Three lower bounds compared for a Coulomb-plus-quadratic potential in two dimensions

(a) A particle in two dimensions has H = −∇² + V with V = 2r² − 4/r (ħ²/2m = 1). E₀ is its lowest energy with angular momentum ℓ = 1. Bound E₀ by a solvable potential, by a factorization and by Temple's inequality.
(b) As in (a), with ℓ = 2.

Bounds are rounded outwards (lower ones down, upper ones up), and energy variances are rounded up. Gaps, percentages and ratios of misses come from the rounded numbers as printed.

(a) Writing ψ = re^(iθ)f(r) makes f a radial function in 4 dimensions, with ∇²f = f″ + 3f′/r and weight r³.

The Coulomb potential V₀ = −6/r has levels eₙ = −36/(2n + 3)². Since
  r(V − V₀ − 15/4) = 2r³ − 15r/4 + 2 = 2r(r − 3/4)² + 3(r − 13/16)² + 5/256 ≥ 0
min–max gives E₀ ≥ −4 + 15/4 = −1/4.

For real W(r), integrating ‖f′ + Wf‖² by parts gives H = A†A + U, with A = d/dr + W and U = V + div W − W², where div W = W′ + 3W/r (it is enough to treat f that vanish near r = 0). As A†A ≥ 0, E₀ ≥ inf U, and a number lies under U if the difference can be written with no negative term. With W = kr + b + a/r, U = (2 − k²)r² − 2bkr − 2ak − b² + 4k + (−2ab + 3b − 4)/r + (2a − a²)/r², and inf U is largest near a = 0.0555, b = 1.09 and k = 1.08. For W = 16r/15 + 11/10 + 17/(300r),
  div W = 64/15 + 33/(10r) + 17/(150r²) and W² = 256r²/225 + 176r/75 + 5989/4500 + 187/(1500r) + 289/(90000r²)
  U = 194r²/225 − 176r/75 + 13211/4500 − 1237/(1500r) + 9911/(90000r²)
  r²(U − 11/15) = 194r⁴/225 − 176r³/75 + 9911r²/4500 − 1237r/1500 + 9911/90000 = (194/225)(r² − 132r/97 + 7/20)² + (1/1620)(r − 27/10)² + 617r²/392850 ≥ 0
so E₀ ≥ 11/15 > 0.733.

Let E₁ be the next level in this sector. The isotonic potential V₀ = 49r²/25 − 24/(25r²) has levels eₙ = (7/5)(4n + 12/5). Since
  r²(V − V₀ + 25/6) = r⁴/25 + 25r²/6 − 4r + 24/25 = (25/6)(r − 12/25)² + r⁴/25 ≥ 0
min–max gives E₁ ≥ 224/25 − 25/6 = 719/150 > 14/3. If E₁ ≥ ρ, then (H − E₀)(H − ρ) ≥ 0, so a state of mean energy η < ρ and variance σ² gives Temple's bounds η − σ²/(ρ − η) ≤ E₀ ≤ η.

For f = (1 + 2r)φ with φ = e^(−3r), (H − 1)f = (4r³ + 2r² − 20r + 12 − 1/r)φ. Averaging over the normalized φ², ⟨rⁿ⁺¹⟩/⟨rⁿ⟩ = (n + 4)/6, so ⟨1/r²⟩ = 6, ⟨1/r⟩ = 2, ⟨r⟩ = 2/3, ⟨r²⟩ = 5/9, ⟨r³⟩ = 5/9, ⟨r⁴⟩ = 35/54, ⟨r⁵⟩ = 70/81 and ⟨r⁶⟩ = 35/27. Then
  ‖f‖² = ⟨4r² + 4r + 1⟩ = 20/9 + 8/3 + 1 = 53/9
  (f, (H − 1)f) = ⟨8r⁴ + 8r³ − 38r² + 4r + 10 − 1/r⟩ = 140/27 + 40/9 − 190/9 + 8/3 + 10 − 2 = −22/27
  ‖(H − 1)f‖² = ⟨16r⁶ + 16r⁵ − 156r⁴ + 16r³ + 440r² − 484r + 184 − 24/r + 1/r²⟩ = 560/27 + 1120/81 − 910/9 + 80/9 + 2200/9 − 968/3 + 184 − 48 + 6 = 496/81
so η = 1 + (−22/27)/(53/9) = 137/159 and σ² = (496/81)/(53/9) − (22/159)² < 1.03. Thus E₀ ≥ 137/159 − 1.03/(14/3 − 137/159) > 0.590.

So 0.733 ≤ E₀ ≤ 0.862, a gap of 2.8% of the kinetic energy (4.63). Numerically (uncertified) E₀ ≈ 0.7946. On the same scale the lower bounds −0.250, 0.733 and 0.590 miss it by 23%, 1.3% and 4.4%, and the upper by 1.5%. Here the factorization comes 0.2046/0.0616 ≈ 3.3 times closer than Temple's inequality.

(b) Writing ψ = r²e^(2iθ)f(r) makes f a radial function in 6 dimensions, with ∇²f = f″ + 5f′/r and weight r⁵.

The isotonic potential V₀ = 49r²/25 − 51/(25r²) has levels eₙ = (7/5)(4n + 24/5). Since
  r²(V − V₀ + 48/25) = r⁴/25 + 48r²/25 − 4r + 51/25 = (r − 1)²(r²/25 + 2r/25 + 51/25) ≥ 0
min–max gives E₀ ≥ 168/25 − 48/25 = 24/5.

For real W(r), integrating ‖f′ + Wf‖² by parts gives H = A†A + U, with A = d/dr + W and U = V + div W − W², where div W = W′ + 5W/r (it is enough to treat f that vanish near r = 0). With W = br + a, U = (2 − b²)r² − 2abr + 6b − a² + (5a − 4)/r, and inf U is largest near a = 0.800 and b = 1.14. For W = 7r/6 + 4/5,
  div W = 7 + 4/r and W² = 49r²/36 + 28r/15 + 16/25
  U = 23r²/36 − 28r/15 + 159/25
  U − 2873/575 = 23r²/36 − 28r/15 + 784/575 = (23/36)(r − 168/115)² ≥ 0
so E₀ ≥ 2873/575 > 4.996.

With the same comparison to V₀ = 49r²/25 − 51/(25r²), min–max gives E₁ ≥ 308/25 − 48/25 = 52/5.

For f = (1 + 7r)φ with φ = e^(−3r), (H − 5)f = (14r³ + 2r² − 98r + 105 − 24/r)φ. Averaging over the normalized φ², ⟨rⁿ⁺¹⟩/⟨rⁿ⟩ = (n + 6)/6, so ⟨1/r²⟩ = 9/5, ⟨1/r⟩ = 6/5, ⟨r⟩ = 1, ⟨r²⟩ = 7/6, ⟨r³⟩ = 14/9, ⟨r⁴⟩ = 7/3, ⟨r⁵⟩ = 35/9 and ⟨r⁶⟩ = 385/54. Then
  ‖f‖² = ⟨49r² + 14r + 1⟩ = 343/6 + 14 + 1 = 433/6
  (f, (H − 5)f) = ⟨98r⁴ + 28r³ − 684r² + 637r − 63 − 24/r⟩ = 686/3 + 392/9 − 798 + 637 − 63 − 144/5 = 874/45
  ‖(H − 5)f‖² = ⟨196r⁶ + 56r⁵ − 2740r⁴ + 2548r³ + 9352r² − 20676r + 15729 − 5040/r + 576/r²⟩ = 37730/27 + 1960/9 − 19180/3 + 35672/9 + 32732/3 − 20676 + 15729 − 6048 + 5184/5 = 18613/135
so η = 5 + (874/45)/(433/6) = 34223/6495 and σ² = (18613/135)/(433/6) − (1748/6495)² < 1.84. Thus E₀ ≥ 34223/6495 − 1.84/(52/5 − 34223/6495) > 4.910.

So 4.996 ≤ E₀ ≤ 5.270, a gap of 5.2% of the kinetic energy (5.25). Numerically (uncertified) E₀ ≈ 5.1258. On the same scale the lower bounds 4.800, 4.996 and 4.910 miss it by 6.2%, 2.5% and 4.1%, and the upper by 2.7%. Here the factorization comes 0.2158/0.1298 ≈ 1.7 times closer than Temple's inequality.